Is there a gap in a qutrit chain with the moves 01 ↔ 02 ↔ 12, 10 ↔ 11 and 21 ↔ 22?

Each site of an infinite chain has the states |0⟩, |1⟩, |2⟩, and H = Σhᵢ, where hᵢ acts on 2 consecutive sites as P₁ + P₂ + P₃ + P₄, with orthogonal projectors on
P₁: |01⟩ − 2|02⟩ + |12⟩
P₂: |10⟩ − 2|11⟩
P₃: 2|21⟩ + |22⟩
P₄: |20⟩
Bound Δ, the infimum of the positive spectrum over all finite defects and domain walls between zero-energy states.

All bounds are rounded outwards (lower ones down, upper ones up). The percentage width comes from the printed bounds, as does the percentage after “at least”, which is rounded down.

Up to period 3, the repeating pattern on which no term acts is 0.

Upper bounds. H maps a finite defect in such patterns only to other shapes and positions of it, and any positive level among these is at least Δ (z is the Bloch phase per step, tried at ±1). A search of hundreds of defects for low levels gave this example:
- …000 101011 000… reaches more than 1000 shapes. Keeping 3, 10, 40, 200, 1000 of them, always adding the narrowest neighbour (widths up to 6, 6, 6, 6, 7), and minimizing ⟨H²⟩/⟨H⟩, which ignores zero modes, gives Δ ≤ 1.63, 1.16, 0.1027, 0.0963, 0.0958, the last at z = 1.

On 3 sites, h₁+h₂ splits the strings on which it acts into connected classes:
the 11 strings connected to 001: characteristic polynomial x²(x − 1)³(1620x⁶ − 9720x⁵ + 21285x⁴ − 20340x³ + 7671x² − 582x + 5), eigenvalues 0 (×2), 0.00983, 0.0864, 0.785, 1 (×3), …
100 101 102 110 111 112: [[6,0,0,−12,0,0], [0,11,−10,0,−12,5], [0,−10,26,0,0,−22], [−12,0,0,30,−12,0], [0,−12,0,−12,48,0], [0,5,−22,0,0,29]]/30, characteristic polynomial x(x − 1)(750x⁴ − 3000x³ + 3475x² − 950x + 49), eigenvalues 0, 0.0671, 0.295, 1, 1.70, …
200: 1
201 202 210 211 212 220 221 222: [[35,−10,0,0,5,0,0,0], [−10,50,0,0,−10,0,0,0], [0,0,30,−12,0,12,0,0], [0,0,−12,48,0,0,12,0], [5,−10,0,0,29,0,0,12], [0,0,12,0,0,36,0,0], [0,0,0,12,0,0,30,12], [0,0,0,0,12,0,12,12]]/30, characteristic polynomial (x − 1)(x − 2)(3750x⁶ − 22500x⁵ + 51875x⁴ − 57500x³ + 30801x² − 6602x + 160), eigenvalues 0.0276, 0.555, 0.849, 1, …

Lower bounds. Let εₘ be the least nonzero level of m consecutive terms with open ends. Terms more than 1 apart commute, so their products are ≥ 0, and ‖h‖ ≤ 1. Squaring the block and adding its translates, as Knabe did, then gives Δ ≥ (mεₘ − 1)/(m − 1), which no length below makes positive. More flexibly, a semidefinite program makes Σᵢⱼhᵢhⱼ/(m − |i − j|) − γΣhᵢ/m + Y⊗1 − 1⊗Y ≥ 0 on the block, where Y acts on the excited states of m − 1 terms, within each class of strings that they connect. Over all translates Y cancels and only distant products are missing, so H² ≥ γH and Δ ≥ γ.
m | largest matrix | εₘ ≥ | in the class of | unknowns in Y | γ | seconds
2 | 11 | 0.00983 | 001 | 4 | fails (≈ −0.92) | 0.01
3 | 35 | 0.00894 | 0001 | 97 | 0.0154 | 0.04
4 | 107 | 0.00899 | 00001 | 1118 | 0.0938 | 0.7
5 | 323 | 0.00899 | 000001 | – | not run | 0.1

What mattered at m = 4. Each version of that inequality is limited by a worst block state (uncertified), whose products at distance 0, 1, … add up to about the best γ, in units of its energy. With Y = 0 it has ≈0, <1, 51, 49% of its energy on successive terms, whereas Y forces equal shares.
version | % of its energy in the leading parts of h | products by distance | γ
Y = 0 | P₁: 51, P₃: 32, P₄: 9, P₂: 8 | 1.000, −1.327, 0.011, 0.0001 | none
no products beyond distance 1 | P₁: 30, P₄: 26, P₃: 25, P₂: 19 | 1.000, −1.178 | none
full | P₁: 45, P₄: 39, P₂: 8, P₃: 8 | 1.0000, −0.9361, 0.0277, 0.0022 | 0.0938

So 0.0938 ≤ Δ ≤ 0.0958, a width of 2.1% of the upper bound. The level ε₅ ≤ 0.00900, with ≈0, <1, 7, 52, 41% of its energy on successive terms, lies at least 90% below Δ: the ends put it inside the bulk gap.